Spectral gap of a quantum graph with twelve vertices and 16 wires

The wires are AD, BG, EH, GH of length 1; AC, BI, CE, FI of length 2; CJ, EF, FG of length 3; AB, BH, DG, DK, IL of length 4. The Hamiltonian is −d²/dx², with ψ continuous and outgoing slopes that add up to zero at each vertex, so λ₁ = 0. Bound the gap λ₂. Does deleting a wire raise it or lower it?

Bounds are rounded outwards (lower ones down, upper ones up). Percentages and ratios come from the printed bounds.

Cutting CJ, DK or IL disconnects the graph, so rearrangement compares it only with an interval of the same length 41 (Nicaise): λ₂ ≥ π²/1681 ≥ 0.00587.

From above, take ψ linear on each wire, with A = −4, B = 2, C = −3, D = −5, E = 0, F = 3, G = 1, H = 1, I = 5, J = −4, K = −10, L = 10.

wire | ℓ | ∫ψ′² | ∫ψ | ∫ψ²
AB | 4 | 9 | −4 | 16
AC | 2 | 1/2 | −7 | 74/3
AD | 1 | 1 | −9/2 | 61/3
BG | 1 | 1 | 3/2 | 7/3
BH | 4 | 1/4 | 6 | 28/3
BI | 2 | 9/2 | 7 | 26
CE | 2 | 9/2 | −3 | 6
CJ | 3 | 1/3 | −21/2 | 37
DG | 4 | 9 | −8 | 28
DK | 4 | 25/4 | −30 | 700/3
EF | 3 | 3 | 9/2 | 9
EH | 1 | 1 | 1/2 | 1/3
FG | 3 | 4/3 | 6 | 13
FI | 2 | 2 | 8 | 98/3
GH | 1 | 0 | 1 | 1
IL | 4 | 25/4 | 30 | 700/3
all | 41 | 599/12 | −5/2 | 2077/3

With its mean removed, λ₂ ≤ (599/12)/(2077/3 − (−5/2)²/41) = 24559/340553 ≤ 0.07212.

On all such functions, ∫ψ′² − 0.069∫ψ² has the diagonal (1.589, 1.747, 1.172, 1.293, 1.695, 0.9827, 2.376, 2.112, 1.066, 0.2643, 0.158, 0.158) and the off-diagonals −1.0115 for ℓ = 1, −0.523 for ℓ = 2, −0.3678 for ℓ = 3 and −0.296 for ℓ = 4. Of its pivots 1.59, 1.69, 0.995, 0.509, 1.36, 0.883, 1.19, −0.705, 1.93, 0.170, 0.078, 0.013, one is negative, so these functions' gap exceeds 0.069. The rest of a general ψ vanishes at the vertices, adds its energy without a cross term, and costs at least π²/16. By Cauchy–Schwarz, 1/λ₂ ≤ 1/0.069 + 16/π², so λ₂ ≥ 0.06205. Dividing the wires into equal elements, the same two arguments give:

length | nodes | lower | upper | width/upper | time
1 | 37 | 0.06594 | 0.06639 | 0.68% | 3 ms
1/2 | 78 | 0.06600 | 0.06612 | 0.18% | 6 ms
1/4 | 160 | 0.066016 | 0.066045 | 0.044% | 20 ms
1/8 | 324 | 0.0660203 | 0.0660274 | 0.011% | 70 ms

On a wire of length ℓ, a solution of energy k² is fixed by its end values, which allows an exact count. The number of levels below k² is Σ⌊kℓ/π⌋ plus the number of negative Gaussian pivots of the vertex matrix with diagonal Σ cot kℓ and off-diagonals −1/sin kℓ.

Here every kℓ is below π, so only the pivots count.

k | pivots, A to L | count
0.25694 | 6.18, 6.56, 3.88, 1.96, 5.29, 3.44, 4.54, −2.95, 7.28, 0.656, 0.282, 0.00010 | 1
0.25695 | 6.18, 6.56, 3.88, 1.96, 5.29, 3.44, 4.54, −2.95, 7.28, 0.656, 0.282, −5.1×10⁻⁵ | 2

The count alone gives 0.0660181 ≤ λ₂ ≤ 0.0660234, and its lower bound is 11 times the first one. The elements' best lower bound is sharper, so in all 0.0660203 ≤ λ₂ ≤ 0.0660234.

Deleting a wire removes both a connection and some length. The same count is repeated for each wire that lies on a loop.

deleted | trial ψ at its vertices | new λ₂ ≥ | new λ₂ ≤ | change of midpoint
AB | −4, 2 | 0.053926 | 0.053927 | −18%
DG | −5, 1 | 0.051372 | 0.051373 | −22%
BI | 2, 5 | 0.044639 | 0.044640 | −32%
CE | −3, 0 | 0.043490 | 0.043491 | −34%
EF | 0, 3 | 0.059829 | 0.059830 | −9.4%
FG | 3, 1 | 0.063285 | 0.063286 | −4.1%
FI | 3, 5 | 0.057385 | 0.057386 | −13%
AC | −4, −3 | 0.052192 | 0.052194 | −21%
AD | −4, −5 | 0.039465 | 0.039466 | −40%
BG | 2, 1 | 0.063956 | 0.063957 | −3.1%
BH | 2, 1 | 0.066300 | 0.066301 | +0.42%
EH | 0, 1 | 0.063843 | 0.063845 | −3.3%
GH | 1, 1 | 0.066056 | 0.066057 | +0.05%

Among these, the largest rise is 0.42%, for BH, and the largest fall is 40%, for AD.